Closed-walk bounds for the Γ-matrix Kitaev model on a bond-depleted pyrochlore lattice, K = (2, 3, 2, 3)

Spins 3/2, each with five anticommuting Hermitian matrices Γ that square to 1, sit on an infinite pyrochlore lattice with 1/3 of its bonds removed. Its 3D cell has eight sites (A1 to A4, B1 to B4), and B2(1,0,0) is B2 shifted by (1,0,0) cells. Each cell's 16 bonds form four symmetry classes:
class 1, K₁ = 2: A1–B1, A2–B2, A3–B4, A4–B3 (making dimers)
class 2, K₂ = 3: B1–B2(1,0,0), B1–B4(0,−1,0), B2–B3(0,−1,1), B3–B4(−1,0,0) (making chains)
class 3, K₃ = 2: A1–A2, A1–A3, A2–A4(0,0,1), A3–A4 (making chains)
class 4, K₄ = 3: A1–B2, A2–B3(0,0,1), A3–B1, A4–B4 (making dimers)
A site uses a different Γ for each of its bonds in H = Σ K ΓᵢΓⱼ. Bound the ground-state energy per site, e, without assuming a flux sector.

Bounds are rounded outwards (lower ones down, upper ones up). Gaps come from the printed bounds.

Kitaev's mapping turns H into free Majorana fermions with conserved bond signs uᵢⱼ = −uⱼᵢ = ±1. For the best signs, e = −⟨|ε|⟩/2, averaged over the eigenvalues ε of Mᵢⱼ = iKuᵢⱼ. Row sums show |ε| ≤ 11. The moments μₙ = ⟨εⁿ⟩ count closed walks, and odd loops cancel against their reverses. Let w₁, w₂ be the mean product of iu around these loops, from −1 (π flux) to 1:
w₁: A1–B1–B4(0,−1,0)–A4(0,−1,0)–B3(0,−1,0)–B4(−1,−1,0)–B1(−1,0,0)–B2, four octagons a cell
w₂: A1–A3–A4–B3–B4(−1,0,0)–A3(−1,0,0)–B1(−1,0,0)–B2, four octagons a cell
With ΣK² = 21 at A1 and 31 at B1,
  μ₂ = 26
  μ₄ = 1208
  μ₆ = 66206
  μ₈ = 3925920 + 23328w₁ + 10368w₂
  μ₁₀ = 243808626 + 4840560w₁ + 2021760w₂ + 2436840v
where −1 ≤ v ≤ 1 averages the 104 further loops a cell that 10 steps can trace.

Cauchy–Schwarz gives e ≥ −√μ₂/2 ≥ −2.5496. An even polynomial that touches t = |ε| from above at 3 and 8 uses more:
  83520 + 13465t² − 170t⁴ + t⁶ − 63888t = (t − 3)²(t − 8)²(145 + 22t + t²) ≥ 0.
Averaging gives 63888⟨|ε|⟩ ≤ 294456 for any flux. So e ≥ −12269/5324 > −2.3045.

For a trial sector, take u = 1 along each bond as listed, but −1 on B1–B2(1,0,0), A2(0,1,0)–B2(0,1,0), A4(0,1,0)–B3(0,1,0), A1(0,1,0)–A3(0,1,0) and A3(0,1,0)–A4(0,1,0), repeated by (1,0,0), (0,2,0) and (0,0,1). Then w₁ = −1/2 and w₂ = −1/2, and this sector has μ₄ = 1208 and μ₆ = 66206. Hölder's inequality gives e ≤ −√(μ₂³/μ₄)/2 ≤ −1.9072, and polynomials under |ε| of degree 8, 12 and 32 give −2.0976, −2.1614 and −2.2184. An uncertified band sum is −2.2276.

Any even polynomial above |ε| on [0, 11] bounds e from below once every loop is given its worst flux. A linear program picks one of each degree, and Sturm's theorem checks it. The last two columns describe the uncertified optimum, and like the gap they use the loop relations.
degree | loop types | e ≥ | with loop relations | relative gap to −2.2184 | touches at t | w₁, w₂
2 | 0 | −2.5496 | −2.5496 | 15% | 5.1 | –
4 | 0 | −2.4388 | −2.4388 | 9.9% | 4.5, 11.0 | –
6 | 0 | −2.2998 | −2.2998 | 3.7% | 2.9, 7.5 | –
8 | 2 | −2.2875 | −2.2875 | 3.1% | 2.8, 7.3, 11.0 | −1, −1
10 | 28 | −2.2687 | −2.2604 | 1.9% | 2.2, 5.9, 8.1 | −0.46, −0.82
12 | 64 | −2.2670 | −2.2565 | 1.7% | 2.1, 5.7, 8.0, 11.0 | −0.33, −1
14 | 294 | −2.2657 | −2.2477 | 1.3% | 1.9, 4.9, 7.2, 8.5 | −0.22, −0.44
The 3692 loop relations at degree 14 are among the linear inequalities that follow when two loops' signs fix that of a third.

The best lower bound is the table's entry for degree 14 with loop relations, from a separate polynomial that isn't printed. So −2.2477 ≤ e ≤ −2.2184. The 0.0293 between the bounds is too wide for this energy argument to fix the sign of w₁ or w₂.